He₂³⁺ at a bond length of 8, lowest πg state: finding a lower bound with a short, complete proof

An electron moves around two fixed nuclei on the z axis: A, of charge 2, at z = −4, and B, of charge 2, at z = 4. Its distances are a from A and b from B. E is the lowest level with angular momentum 1 about the z axis that is odd in z. In atomic units, without the constant Coulomb energy between A and B,
  H = −∇²/2 + V, with V = −2/a − 2/b.
A large variational calculation gives a computed E, which guides the searches but is not used in the proofs. The task is to prove a lower bound without a basis set, and to find an upper bound.

Use the prolate spheroidal coordinates λ = (a + b)/8 and μ = (a − b)/8, and let p = λ² − μ², so that λ ≥ 1, −1 ≤ μ ≤ 1 and V = −λ/p. The lowest state is unique and has no nodes beyond those that its symmetry forces, so it is χ times a function of λ and μ that is even in μ, where χ = (x + iy)z. As ∇²χ = 0, ∇²(χf) = χΔf, where Δf = ∇²f + 2∇χ·∇f/χ. Then
  |∇λ|² = (λ² − 1)/(16p), |∇μ|² = (1 − μ²)/(16p), ∇λ·∇μ = 0, Δλ = 3λ/(8p) − 1/(8λp), Δμ = 1/(8μp) − 3μ/(8p).

The local energy of φ = χ exp(−S) is
  W = Hφ/φ = V + ΔS/2 − |∇S|²/2.
For any state ψ of this form, integration by parts gives ⟨ψ|H − W|ψ⟩ = ∫|∇ψ − ψ∇φ/φ|²/2 ≥ 0, so E ≥ inf W (Barta's inequality). Here S must be finite inside the region. It may have cusps, but no kink across a surface, which would add a delta function to W. To be checked by hand, the proof must be short, so allow at most 20 terms in the numerator of W minus a constant, as one fraction in λ and μ. Limits are for ε → 0⁺. Proved bounds are rounded outwards, the window comes from the printed bounds, and its percentage is rounded up.

A beam search adds simple terms to S one at a time, within that limit, with constants sized from the variational calculation. At each step it keeps up to three forms of S, judged by their gap to the computed E and the length of the numerator, and in all it tries about 110. The steps below retrace the start of the winning form, and show in hindsight that all but the last fall short of the final bound. Each new term is compared with others that are picked afterwards, from those that do clearly worse, or from the best few of those that are too long for the search.

Start with S = αλ, for which
  W = −α/(16λp) − α²(λ² − 1)/(32p) + (3α − 16)λ/(16p).
A search over simple configurations finds a few that bound inf W from above.
  At λ = 1 + ε, μ = 1 (at B), εW tends to C₁ = α/16 − 1/2, which must not be negative.
  At λ = 1/ε + 1, μ = 1 (far away, on the axis, on the side of B), W tends to W₁ = −α²/32.
So inf W ≤ W₁ + 6C₁ = −α²/32 + 3α/8 − 3 = −15/8 − (α − 6)²/32. Whatever the coefficients, that is at most −1.8.

Some candidates for a term βf, with all the coefficients optimized (computed):
  f | terms in the numerator | best β | inf W
  ln(1 + λ² − μ²) | 19 | 2.6 | −0.88
  1/λ | 7 | −0.95 | −1.60
  μ² | 6 | −1.6 | −0.81
  μ²/(1 + μ²) | 21 | −4.3 | −1.07
  ln(λ² + μ²) | 15 | no gain (meaning under about 1% of what is left to gain)
Another candidate within the limit, μ²/(3 + λ), does better at this step. But the winning form has f = μ², for which Δf = (3 − 7μ²)/(8p), so that S = αλ + βμ² and
  W = −α/(16λp) + β(1 − μ²)/(16p) + β/(8p) − α²(λ² − 1)/(32p) + (3α − 16)λ/(16p) − 3βμ²/(8p) − β²μ²(1 − μ²)/(8p).
A search over simple configurations finds a few that bound inf W from above.
  At λ = 1 + ε, μ = 1 (at B), εW tends to C₁ = α/16 − β/8 − 1/2, which must not be negative.
  At λ = 1, μ = 0.75 (between A and B, 1.0 from B), W is W₁ = −9β²/128 + 2α/7 − 15β/112 − 16/7.
  At λ = 1/ε + 1, μ = 0 (far away, in the midplane), W tends to W₂ = −α²/32.
So inf W ≤ W₁/2 + W₂/2 + C₁/3 = −α²/64 − 9β²/256 + 55α/336 − 73β/672 − 55/42, which is concave. Whatever the coefficients, that is at most −0.796.

Some candidates for a term γf, with all the coefficients optimized (computed):
  f | terms in the numerator | best γ | inf W
  ln(1 + λ²) | 14 | 2.3 | −0.7643
  μ²/(1 + μ²) | 22 | −0.94 | −0.7923
  ln(3 + λ + μ) + ln(3 + λ − μ) | 24 | 3.4 | −0.7600
  ln(0.5 + λ) | 12 | 1.2 | −0.7585
  λμ² | 11 | no gain
  1/λ | 8 | −0.35 | −0.7577
The winning form has f = 1/λ, for which Δf = −1/(4λp), so that S = αλ + βμ² + γ/λ and
  W = γ(λ² − 1)/(16λ³p) + γ/(16λ³p) − (α + 3γ)/(16λp) + β(1 − μ²)/(16p) + β/(8p) + (3α − 16)λ/(16p) − 3βμ²/(8p) − β²μ²(1 − μ²)/(8p) − (α − γ/λ²)²(λ² − 1)/(32p).
A search over simple configurations finds a few that bound inf W from above.
  At λ = 1 + ε, μ = 1 (at B), εW tends to C₁ = α/16 − β/8 − γ/16 − 1/2, which must not be negative.
  At λ = 1.25, μ = 0.75 (2.0 from B), W is W₁ = −9α²/512 + 9αγ/400 − 63β²/2048 − 9γ²/1250 + 59α/320 − 15β/256 − γ/10 − 5/4.
  At λ = 2, μ = 1 (on the axis, 4.0 from B), W is W₂ = −α²/32 + αγ/64 − γ²/512 + 11α/96 − β/12 − γ/48 − 2/3.
So inf W ≤ 13W₁/15 + 2W₂/15 + 6C₁/25 = −149α²/7680 + 259αγ/12000 − 273β²/10240 − 15601γ²/2400000 + 2737α/14400 − 5293β/57600 − 47γ/450 − 1163/900, which is concave. Whatever the coefficients, that is at most −0.7466.

Some candidates for a term δf, with all the coefficients optimized (computed):
  f | terms in the numerator | best δ | inf W
  ln(λ² + μ²) | 24 | no gain
  μ⁶ | 12 | 0.086 | −0.7487
  μ⁴ | 10 | 0.21 | −0.7454
  ln(2 − μ²) | 20 | −0.60 | −0.7489
  μ⁴/λ² | 18 | 0.086 | −0.7550
  ln(0.5 + λ² − μ²) | 28 | −0.079 | −0.7570
Another candidate within the limit, ln(1 + μ²), does better at this step. But the winning form has f = μ⁴, for which Δf = (5μ² − 9μ⁴)/(4p), so that S = αλ + βμ² + γ/λ + δμ⁴.
The winning form has one more term, μ⁶, which raises inf W to about −0.74268 (computed). But no short proof is found beyond this step, so stop here.
This step's optimum has α ≈ 4.84, β ≈ −1.84, γ ≈ −0.336 and δ ≈ 0.213. To leave room to round the coefficients, aim for E ≥ −0.746. The best bound proved along the way is E ≥ −0.743, with S = 483λ/100 − 2μ² − 17/(50λ) + 21μ⁴/50 − 9μ⁶/100, but its proof is not short enough to check by hand.

Round the coefficients to fractions one at a time, optimizing the rest again. Repeat with larger denominators, and keep the shortest proof found. With S = 29λ/6 − 37μ²/20 − 7/(20λ) + 13μ⁴/60,
  p(V + 0.746) = 373λ²/500 − λ − 373μ²/500
  pΔS/2 = 29λ/32 − 31/(120λ) − 111/320 + 907μ²/960 − 39μ⁴/160
  p|∇S|²/2 = (7/(20λ²) + 29/6)²(λ² − 1)/32 + (1 − μ²)(13μ³/15 − 37μ/10)²/32
The variables separate, as p(W + 0.746) = F + G with
  F = −31/(120λ) − 3λ/32 + 373λ²/500 − (7/(20λ²) + 29/6)²(λ² − 1)/32
  G = −111/320 − 10993μ²/48000 + 3691μ⁴/9600 − 403μ⁶/1800 + 169μ⁸/7200
Numerically, F is lowest near λ = 1.20, at 0.39213, and G near μ = 1.00, at −0.39183. As p > 0, it is enough to prove F ≥ 0.392 and G ≥ −0.392.
Clearing the denominators of F,
  N = 576000λ⁴(F − 0.392) = 2205 + 58695λ² − 148800λ³ + 133808λ⁴ − 54000λ⁵ + 9196λ⁶
Put λ = 1 + v, with v ≥ 0. Then
  N = 1104 − 8602v + 13083v² + 30352v³ + 1748v⁴ + 1176v⁵ + 9196v⁶
Rounding each coefficient down gives N ≥ 100Q, where
  Q = 11 − 87v + 130v² + 300v³ + 17v⁴ + 11v⁵ + 91v⁶
    Its terms come closest to cancelling near v = 0.21, so try simple squares, including some that are small there, and choose among them by linear programming:
    = 2(1 − 5v)²(5 + 6v) + 1 + v + 17v⁴ + 11v⁵ + 91v⁶
Clearing the denominators of G,
  M = 144000(0.392 + G) = 6498 − 32979μ² + 55365μ⁴ − 32240μ⁶ + 3380μ⁸
Using the symmetry, take 0 ≤ μ ≤ 1. Then
  M = 5541(1 − 2μ²)²(1 − μ²) + 840(1 − 3μ² + 2μ⁴)² + 117(1 − μ²)² + 4μ⁶ + 20μ⁸
In the final forms, every term is a product of squares and of factors that are nonnegative in the allowed ranges, so W ≥ −0.746 everywhere, and E ≥ −0.746.

For an upper bound, try ψ = χP exp(−S), with S = αλ and P a polynomial. With the parameters optimized (computed), a constant polynomial gives −0.68389.
For one more term in it, seven candidates are tried. The best, and a few of those that do clearly worse, would give:
  μ²: −0.73825
  λ²: −0.68391
  μ⁴: −0.74005
  λ³: −0.68392
Keep μ⁴.
The other six are tried for the next term, and are listed in the same way:
  λ²: −0.74006
  μ²: −0.74192
  λ: −0.74005
Keep μ².

Take S = 5λ and P = 2 + 5μ⁴ + 3μ². By the variational principle E ≤ ⟨WP² + |∇P|²/2⟩/⟨P²⟩, where ⟨X⟩ is the mean of X with weight |χ|² exp(−2S). Here
  W = V + ΔS/2 − |∇S|²/2 = −(10/λ − 25 + 2λ + 25λ²)/(32p)
  P² = 4 + 12μ² + 29μ⁴ + 30μ⁶ + 25μ⁸
  |∇P|²/2 = (9μ² + 51μ⁴ + 40μ⁶ − 100μ⁸)/(8p)
The volume element times |χ|² is proportional to λ²μ²(1 − μ²)(λ² − 1)(λ² − μ²), with μ from 0 to 1 and λ from 1 to ∞. Every integrand is then a polynomial times exp(−kλ), and the integrals Aₙ of λⁿ exp(−kλ) obey Aₙ = A₀ + nAₙ₋₁/k.
With the exact means, ⟨P²⟩ ≈ 19.68396 and ⟨WP² + |∇P|²/2⟩ ≈ −14.60374, which proves E ≤ −0.74191.

Together, −0.746 ≤ E ≤ −0.74191, a window of 0.00409. The continuum for this symmetry starts at 0, so the state is bound, and the window is at most 0.56% of its binding energy.